Inner projections for two electrons on a 4-sphere

Two electrons on the surface of a 4-sphere in ℝ⁵ have H = −½(∇₁² + ∇₂²) + V, with V = 2/r along the chord r, for unit radius. For a radius of 2 bohr the energy is E/4 hartree. E is the second level of symmetry ³P°, whose states are functions of r times z₁ − z₂.

Bounds are rounded outwards (lower ones down, upper ones up). Gaps come from the printed numbers.

Write the state as f(r) times the free state with orbital momenta 0 and 1. On f, H = 2 + K + V, and means ⟨…⟩ have the weight r⁵(4 − r²) on [0, 2]. Here Krᵏ = ¼k(k + 8) rᵏ − k(k + 4) rᵏ⁻², so Kr = −5/r + (9/4)r and Kr² = −12 + 5r². Its levels are 0, 5, 12, 21, … ⟨Krᵏ⟩ = 0 and ⟨r⟩ = 32/21 give ⟨r⁻¹⟩ = 24/35, ⟨r²⟩ = 12/5, ⟨r³⟩ = 128/33, ⟨r⁴⟩ = 32/5 and ⟨r⁵⟩ = 1536/143.

Schwarz's inequality gives V ≥ |g⟩⟨g|/⟨g²/V⟩ for any g. Choosing g = (K − ε)f makes this weaker repulsion solvable: it lifts as many of K's levels above ε as the quadratic form G = ⟨fg⟩ + ⟨g²/V⟩ has negative directions. Try f = 1 − (5/12)r², with Kf = 5 − (25/12)r² and 1/V = r/2:
⟨f²⟩ = ⟨1 − (5/6)r² + (25/144)r⁴⟩ = 1 − 2 + 10/9 = 1/9
⟨rf²⟩ = ⟨r − (5/6)r³ + (25/144)r⁵⟩ = 32/21 − 320/99 + 800/429 = 128/819.
So G = (64/819)(ε − 5)² − (1/9)(ε − 5), negative from 5.000 to 6.422. Hence E − 2 ≥ 6.421.

At ε = 6.581, one of two levels must be lifted:
f = 1 + 0.94r − r²
g = −4.7/r + 5.419 − 4.07114r + 1.581r²
⟨fg⟩ ≈ −0.460103
⟨g²/V⟩ ≈ 0.459931.
G ≈ −0.000172 < 0, so E − 2 ≥ 6.581. Bazley's projection on 2, 3, 4, 8 and 16 of K's eigenfunctions gives 6.488, 6.568, 6.5823, 6.58836 and 6.588708.

Building f from the first n of 1, r, r², …, with Rayleigh–Ritz in the same, encloses E − 2. Gaps are relative to V's shift of this level, about 1.59.
n | lower | upper | gap | time
3 | 6.5819 | 6.5897 | 0.49% | 10 ms
4 | 6.588710 | 6.588727 | 0.0011% | 10 ms
6 | 6.5887252844 | 6.5887252865 | 1.3×10⁻⁷% | 20 ms
So 8.5887252844 ≤ E ≤ 8.5887252865.